The equation of state of the Kondo lattice model on the diamond chain with flux π

Spin-½ electrons move on an infinite one-dimensional lattice with sites A, B and C in each cell. Each site i also has a localized spin ½, labelled i′. Each cell's bonds, with the far end's cell offset in brackets, are A–B, A–C, B–A(1), with t = 1; C–A(1), with t = −1. Coordination numbers are 4 for A, and 2 for B and C.

  H = −Σ_bonds t T_ij + Σ_sites J_K S_i·S_i′,

with T_ij = Σ_σ (c†_iσ c_jσ + h.c.), n_i = n_i↑ + n_i↓ and S_i the spin at i. Here J_K = 3. Let e(n) be the ground-state energy per site at n electrons per site. What do bounds on it prove about the chemical potential, the charge gap at n = 1 and phase separation?

Bounds are rounded outwards (lower ones down, upper ones up), and the lines' intercepts down. Percentages come from the printed numbers.

Lower bounds come from Anderson's argument. In a symmetry-averaged state equivalent terms have equal means, so one cell of H − μ Σ n_i has the same mean as any cluster operator h with the same total coefficient for each type of term. That mean is at least the lowest level of h over all particle numbers. The equivalent sites are B ~ C. Symmetries may change signs of c, so within a type a hopping on a bond of opposite t counts with a minus sign. The coefficients are optimized on the sites A0 B0 A1, and then on A0 B0 C0 A1 B1, there with T_ij and S_i·S_j allowed on further pairs, in 3 s a point. Sites are named by position, so B1 is site B of cell 1. Upper bounds are from matrix-product states of bond dimension up to 56. The gap between the two is given relative to the energy that the upper bound gains over uncorrelated sites, filled at random so as to minimize just the on-site terms.

At n = 1, with sites numbered from 1 as listed, the coefficients on three sites round to
  h = −4(T_12 + T_23)/2 + 3(S_1·S_1′ + S_3·S_3′)/2 + 6 S_2·S_2′.
With 0, 1, 2, … electrons the lowest levels are about 0.00, −5.88, −7.30, −8.327, −7.30, −5.88, 0.00. The proved minimum gives e ≥ −8.3272/3 ≥ −2.776.

The table's other lower bounds, including all those on 5 sites, come from separate certificates that are not shown. Unless stated otherwise, what follows uses the better lower bound in each row. Each certificate holds at every density, as a line of slope μ below e(n).
n | lower bound, 3 sites | lower bound, 5 sites | upper bound | uncorrelated sites | gap | the better bound's line
1/6 | −0.748 | −0.660 | −0.639 | −0.375 | 8.0% | −0.015 − 3.872n
1/3 | −1.472 | −1.265 | −1.241 | −0.750 | 4.9% | −0.086 − 3.539n
1/2 | −1.938 | −1.767 | −1.649 | −1.125 | 23% | −0.491 − 2.553n
2/3 | −2.313 | −2.143 | −2.055 | −1.500 | 16% | −0.923 − 1.83n
5/6 | −2.578 | −2.421 | −2.325 | −1.875 | 21% | −1.204 − 1.461n
1 | −2.776 | −2.611 | −2.557 | −2.250 | 18% | −2.611
7/6 | −2.578 | −2.421 | −2.325 | −1.875 | 21% | −4.126 + 1.461n
Exactly, e(0) = 0 and e(2) = 0.

Since e is convex, its slopes on either side of n lie between those of any chords to a lower and a higher density. The best chords give:
  n = 1/6: μ ≥ (−0.660 − 0)/(1/6) ≥ −3.96 and μ ≤ (−1.241 + 0.660)/(1/6) ≤ −3.48
  n = 1/3: μ ≥ (−1.265 + 0.639)/(1/6) ≥ −3.76 and μ ≤ (−2.055 + 1.265)/(1/3) ≤ −2.37
  n = 1/2: μ ≥ (−1.767 + 1.241)/(1/6) ≥ −3.16 and μ ≤ (−2.055 + 1.767)/(1/6) ≤ −1.72
  n = 2/3: μ ≥ (−2.143 + 1.241)/(1/3) ≥ −2.71 and μ ≤ (−2.557 + 2.143)/(1/3) ≤ −1.24
  n = 5/6: μ ≥ (−2.421 + 2.055)/(1/6) ≥ −2.20 and μ ≤ (−2.557 + 2.421)/(1/6) ≤ −0.81
  n = 1: μ ≥ (−2.611 + 2.055)/(1/3) ≥ −1.67 and μ ≤ (−2.325 + 2.611)/(1/6) ≤ 1.72
  n = 7/6: μ ≥ (−2.421 + 2.557)/(1/6) ≥ 0.81 and μ ≤ (0 + 2.421)/(5/6) ≤ 2.91
The charge gap at n = 1, the jump of the slope, is at most 1.72 + 1.67 = 3.39. Chords cannot show that it is positive.

If two densities coexist, e is linear between them. That rules out these pairs, and any that enclose them:
  0 and 1/3: mixed with weights 1/2 and 1/2, they have energy at least −0.633, but e(1/6) ≤ −0.639;
  1/6 and 1/2: mixed with weights 1/2 and 1/2, they have energy at least −1.214, but e(1/3) ≤ −1.241;
  1/3 and 5/6: mixed with weights 1/3 and 2/3, they have energy at least −2.036, but e(2/3) ≤ −2.055;
  1/2 and 1: mixed with weights 2/3 and 1/3, they have energy at least −2.049, but e(2/3) ≤ −2.055;
  5/6 and 7/6: mixed with weights 1/2 and 1/2, they have energy at least −2.421, but e(1) ≤ −2.557;
  1 and 2: mixed with weights 5/6 and 1/6, they have energy at least −2.176, but e(7/6) ≤ −2.325.

At a given μ the density minimizes e − μn. A line a + sn and a trial value Φ of e − μn then require a + (s − μ)n ≤ Φ.
  At μ = −3 the state with n = 1/3 reaches −0.241, so n ≥ (−0.241 + 0.086)/(−3.539 + 3) ≥ 0.28 and n ≤ (−0.241 + 0.491)/(−2.553 + 3) ≤ 0.56.
  At μ = −1.5 the state with n = 5/6 reaches −1.075, so n ≥ (−1.075 + 0.491)/(−2.553 + 1.5) ≥ 0.55 and n ≤ (−1.075 + 2.611)/(0 + 1.5) ≤ 1.03.
  At μ = −0.5 the state with n = 1 reaches −2.057, so n ≥ (−2.057 + 1.204)/(−1.461 + 0.5) ≥ 0.88 and n ≤ (−2.057 + 4.126)/(1.461 + 0.5) ≤ 1.06.
  At μ = 0.5 the state with n = 1 reaches −3.057, so n ≥ (−3.057 + 1.204)/(−1.461 − 0.5) ≥ 0.94 and n ≤ (−3.057 + 4.126)/(1.461 − 0.5) ≤ 1.12.